Ising three-leg ladder, with J₁, J₂, J₃, J₄, J₅, J₆ and h

Each cell of an infinite three-leg ladder has spins a, b and c, each ±1. A prime marks a spin of the previous cell. The energy is the sum over cells of w = J₁(ab + bc) + J₂(aa′ + cc′) + J₃bb′ + J₄(ba′ + cb′) + J₅ac + J₆(ac′ + ca′) − h(a + b + c). Bound the least energy per cell, E₀, over all sequences, for (J₁, J₂, J₃, J₄, J₅, J₆, h) = (3, 3, 2, −1, 1, −1, 9), (3, 1, 2, 2, −1, 1, 8) and (3, 1, 1, 2, 2, 1, 2).

A sequence is a walk v → v′ on 8 states, the last cell, and w(x) is the cost of appending x. For any function u, u(v′) − u(v) telescopes, so E₀ ≥ min [w + u(v′) − u(v)] over all steps. Any cycle's mean cost is an upper bound, and the best u reaches the minimum mean cycle.

For (3, 3, 2, −1, 1, −1, 9), no step is cheaper than appending +++ to −−−, so E₀ ≥ 6 − 6 − 2 + 2 + 1 + 2 − 27 = −24. Howard's policy iteration chooses one step p from each state, at first the cheapest. It keeps the best cycle, reroutes the states that miss it, and solves u(v) = w − (cycle mean) + u(v′) along p. The next round takes the steps of least w + u(v′). The table gives each round's p, after rerouting, and its u.

v | w(+++) | w(++−) | w(+−+) | w(+−−) | w(−++) | w(−+−) | w(−−+) | w(−−−) | p₁ | u₁ | p₂ | u₂ | p₃ | u₃ | p₄ | u₄ | p₅ | u₅
+++ | −16 | −8 | −12 | 8 | −10 | 2 | 6 | 30 | +++ | 0 | +++ | 0 | +++ | 0 | +−+ | 22/3 | +−+ | 22/3
++− | −20 | 0 | −16 | 16 | −18 | 6 | −2 | 34 | +++ | −4 | +++ | −4 | −++ | −6 | −++ | 0 | −++ | 0
+−+ | −18 | −14 | −6 | 10 | −12 | −4 | 12 | 32 | +++ | −2 | +++ | −2 | +++ | −2 | ++− | 8/3 | ++− | 8/3
+−− | −22 | −6 | −10 | 18 | −20 | 0 | 4 | 36 | +++ | −6 | +++ | −6 | −++ | −8 | −++ | −2 | −++ | −2
−++ | −18 | −14 | −18 | −2 | 0 | 8 | 12 | 32 | +++ | −2 | +−+ | −4 | +−+ | −4 | +−+ | 4/3 | +−+ | 4/3
−+− | −22 | −6 | −22 | 6 | −8 | 12 | 4 | 36 | +++ | −6 | +−+ | −8 | +−+ | −8 | +−+ | −8/3 | +−+ | −8/3
−−+ | −20 | −20 | −12 | 0 | −2 | 2 | 18 | 34 | +++ | −4 | ++− | −8 | ++− | −10 | ++− | −10/3 | ++− | −10/3
−−− | −24 | −12 | −16 | 8 | −10 | 6 | 10 | 38 | +++ | −8 | +++ | −8 | +++ | −8 | +−+ | 10/3 | +++ | 0

Gaps are relative to the full range of the energy per cell, from the minimum to the maximum mean cycle, 164/3.
Round 1: repeating (+++) gives E₀ ≤ −16. The worst step, −−+ → ++−, gives E₀ ≥ −20 − 4 + 4 = −20, a gap of 7.3%.
Round 2: repeating (+++) gives E₀ ≤ −16. A worst step, ++− → −++, gives E₀ ≥ −18 − 4 + 4 = −18, a gap of 3.7%.
Round 3: repeating (+++) gives E₀ ≤ −16. The worst step, +−+ → ++−, gives E₀ ≥ −14 − 6 + 2 = −18, a gap of 3.7%.
Round 4: repeating (−++ +−+ ++−) gives E₀ ≤ −50/3. The worst step, −−− → +++, gives E₀ ≥ −24 + 22/3 − 10/3 = −20, a gap of 6.1%.
Round 5: repeating (−++ +−+ ++−) gives E₀ ≤ −50/3. Take u = u₅. Then no excess Δ = w + u(v′) − u(v) + 50/3 is negative:

v | u | Δ(+++) | Δ(++−) | Δ(+−+) | Δ(+−−) | Δ(−++) | Δ(−+−) | Δ(−−+) | Δ(−−−)
+++ | 22/3 | 2/3 | 4/3 | 0 | 46/3 | 2/3 | 26/3 | 12 | 118/3
++− | 0 | 4 | 50/3 | 10/3 | 92/3 | 0 | 20 | 34/3 | 152/3
+−+ | 8/3 | 10/3 | 0 | 32/3 | 22 | 10/3 | 22/3 | 68/3 | 46
+−− | −2 | 4 | 38/3 | 34/3 | 104/3 | 0 | 16 | 58/3 | 164/3
−++ | 4/3 | 14/3 | 4/3 | 0 | 34/3 | 50/3 | 62/3 | 24 | 142/3
−+− | −8/3 | 14/3 | 40/3 | 0 | 70/3 | 38/3 | 86/3 | 20 | 166/3
−−+ | −10/3 | 22/3 | 0 | 32/3 | 18 | 58/3 | 58/3 | 104/3 | 54
−−− | 0 | 0 | 14/3 | 10/3 | 68/3 | 8 | 20 | 70/3 | 164/3

Δ vanishes along +−+ → ++− → −++ → +−+, which repeats (++− −++ +−+), so E₀ = (6J₄ + 2J₆ − 2J₁ − 2J₂ − J₃ − J₅ − 3h)/3 = −50/3. No other cycle ties. A cheapest fault, …(++− −++ +−+) ++− −++ ++− −++ +−+ (++− −++ +−+)…, pays 4/3 on −++ → ++−. Now vary h ≥ 0 alone. As E₀ is concave, certificates at the crossings and limits (not shown) prove the whole table.

a ground state | E₀ | range
(+−+ −+−) | −13 | 0 ≤ h ≤ 16/3
(++− −++ +−+) | (−23 − 3h)/3 | 16/3 ≤ h ≤ 28/3
(+++) | 11 − 3h | h ≥ 28/3

For (3, 1, 2, 2, −1, 1, 8), no step is cheaper than appending +++ to −−−, so E₀ ≥ 6 − 2 − 2 − 4 − 1 − 2 − 24 = −29.

v | w(+++) | w(++−) | w(+−+) | w(+−−) | w(−++) | w(−+−) | w(−−+) | w(−−−) | p₁ | u₁
+++ | −9 | −5 | −13 | 3 | −1 | −1 | 7 | 19 | +−+ | 0
++− | −13 | −5 | −17 | 3 | −1 | 3 | 7 | 23 | +−+ | −4
+−+ | −17 | −5 | −13 | 11 | −9 | −1 | 7 | 27 | +++ | −2
+−− | −21 | −5 | −17 | 11 | −9 | 3 | 7 | 31 | +++ | −6
−++ | −17 | −9 | −13 | 7 | −5 | −1 | 11 | 27 | +++ | −2
−+− | −21 | −9 | −17 | 7 | −5 | 3 | 11 | 31 | +++ | −6
−−+ | −25 | −9 | −13 | 15 | −13 | −1 | 11 | 35 | +++ | −10
−−− | −29 | −9 | −17 | 15 | −13 | 3 | 11 | 39 | +++ | −14

Round 1: repeating (+−+ +++) gives E₀ ≤ −15. Take u = u₁. Then no excess Δ = w + u(v′) − u(v) + 15 is negative:

v | u | Δ(+++) | Δ(++−) | Δ(+−+) | Δ(+−−) | Δ(−++) | Δ(−+−) | Δ(−−+) | Δ(−−−)
+++ | 0 | 6 | 6 | 0 | 12 | 12 | 8 | 12 | 20
++− | −4 | 6 | 10 | 0 | 16 | 16 | 16 | 16 | 28
+−+ | −2 | 0 | 8 | 2 | 22 | 6 | 10 | 14 | 30
+−− | −6 | 0 | 12 | 2 | 26 | 10 | 18 | 18 | 38
−++ | −2 | 0 | 4 | 2 | 18 | 10 | 10 | 18 | 30
−+− | −6 | 0 | 8 | 2 | 22 | 14 | 18 | 22 | 38
−−+ | −10 | 0 | 12 | 10 | 34 | 10 | 18 | 26 | 46
−−− | −14 | 0 | 16 | 10 | 38 | 14 | 26 | 30 | 54

Δ vanishes along +−+ → +++ → +−+, which repeats (+++ +−+), so E₀ = 2J₂ − J₃ + J₅ + 2J₆ − 2h = −15. No other cycle ties. A cheapest fault, …(+++ +−+) +−+ (+++ +−+)…, pays 2 on +−+ → +−+. Now vary h ≥ 0 alone.

a ground state | E₀ | range
(+−+ −+−) | −9 | 0 ≤ h ≤ 4
(+−+) | −5 − h | 4 ≤ h ≤ 6
(+++ +−+) | 1 − 2h | 6 ≤ h ≤ 14
(+++) | 15 − 3h | h ≥ 14

For (3, 1, 1, 2, 2, 1, 2), no step is cheaper than appending +−+ to +−−, so E₀ ≥ −6 + 1 − 4 + 2 − 2 = −9.

v | w(+++) | w(++−) | w(+−+) | w(+−−) | w(−++) | w(−+−) | w(−−+) | w(−−−) | p₁ | u₁ | p₂ | u₂ | p₃ | u₃ | p₄ | u₄
+++ | 11 | −3 | −3 | −5 | 1 | −5 | −1 | 5 | +−− | −4 | +−− | 0 | +−− | −1/2 | +−− | 0
++− | 7 | −3 | −7 | −5 | 1 | −1 | −1 | 9 | +−+ | −2 | +−− | 0 | +−+ | 0 | +−− | 0
+−+ | 5 | −1 | −5 | 1 | −5 | −3 | −3 | 11 | +−+ | 0 | −−+ | −1 | −−+ | 1/2 | −−+ | 4/5
+−− | 1 | −1 | −9 | 1 | −5 | 1 | −3 | 15 | +−+ | −4 | −−+ | −1 | +−+ | −2 | +−+ | −8/5
−++ | 3 | −7 | −3 | −1 | −3 | −5 | 3 | 13 | ++− | −4 | ++− | −1 | ++− | −1/2 | ++− | −2/5
−+− | −1 | −7 | −7 | −1 | −3 | −1 | 3 | 17 | ++− | −4 | ++− | −1 | +−+ | 0 | ++− | −2/5
−−+ | −3 | −5 | −5 | 5 | −9 | −3 | 1 | 19 | −++ | −8 | −++ | −4 | −++ | −3 | −++ | −14/5
−−− | −7 | −5 | −9 | 5 | −9 | 1 | 1 | 23 | +−+ | −4 | −++ | −4 | −++ | −3 | −++ | −14/5

Gaps are relative to the full range, 148/5.
Round 1: repeating (+−+) gives E₀ ≤ −5. The worst step, +−+ → −−+, gives E₀ ≥ −3 − 8 = −11, a gap of 20%.
Round 2: repeating (+−− −−+ −++ ++−) gives E₀ ≤ −6. The worst step, +−− → +−+, gives E₀ ≥ −9 − 1 + 1 = −9, a gap of 10%.
Round 3: repeating (+−+ −−+ −++ ++−) gives E₀ ≤ −13/2. A worst step, ++− → +−−, gives E₀ ≥ −5 − 2 = −7, a gap of 1.7%.
Round 4: repeating (+−− +−+ −−+ −++ ++−) gives E₀ ≤ −33/5. Take u = u₄. Then no excess Δ = w + u(v′) − u(v) + 33/5 is negative:

v | u | Δ(+++) | Δ(++−) | Δ(+−+) | Δ(+−−) | Δ(−++) | Δ(−+−) | Δ(−−+) | Δ(−−−)
+++ | 0 | 88/5 | 18/5 | 22/5 | 0 | 36/5 | 6/5 | 14/5 | 44/5
++− | 0 | 68/5 | 18/5 | 2/5 | 0 | 36/5 | 26/5 | 14/5 | 64/5
+−+ | 4/5 | 54/5 | 24/5 | 8/5 | 26/5 | 2/5 | 12/5 | 0 | 14
+−− | −8/5 | 46/5 | 36/5 | 0 | 38/5 | 14/5 | 44/5 | 12/5 | 102/5
−++ | −2/5 | 10 | 0 | 24/5 | 22/5 | 18/5 | 8/5 | 36/5 | 86/5
−+− | −2/5 | 6 | 0 | 4/5 | 22/5 | 18/5 | 28/5 | 36/5 | 106/5
−−+ | −14/5 | 32/5 | 22/5 | 26/5 | 64/5 | 0 | 6 | 38/5 | 128/5
−−− | −14/5 | 12/5 | 22/5 | 6/5 | 64/5 | 0 | 10 | 38/5 | 148/5

Δ vanishes along −++ → ++− → +−− → +−+ → −−+ → −++, which repeats (++− +−− +−+ −−+ −++), so E₀ = (2J₂ + J₃ − 2J₁ − 10J₄ − 3J₅ − 2J₆ − h)/5 = −33/5. No other cycle ties. A cheapest fault, …(++− +−− +−+ −−+ −++) ++− +−+ −−+ −++ (++− +−− +−+ −−+ −++)…, pays 2/5 on ++− → +−+. Now vary h ≥ 0 alone.

a ground state | E₀ | range
(++− +−− +−+ −−+ −++ −+−) | −19/3 | 0 ≤ h ≤ 2/3
(++− +−− +−+ −−+ −++) | (−31 − h)/5 | 2/3 ≤ h ≤ 7/3
(++− +−+ −++) | (−13 − 3h)/3 | 7/3 ≤ h ≤ 26/3
(+++ ++− +−+ −++) | −3h/2 | 26/3 ≤ h ≤ 10
(+++ +−+) | 5 − 2h | 10 ≤ h ≤ 12
(+++) | 17 − 3h | h ≥ 12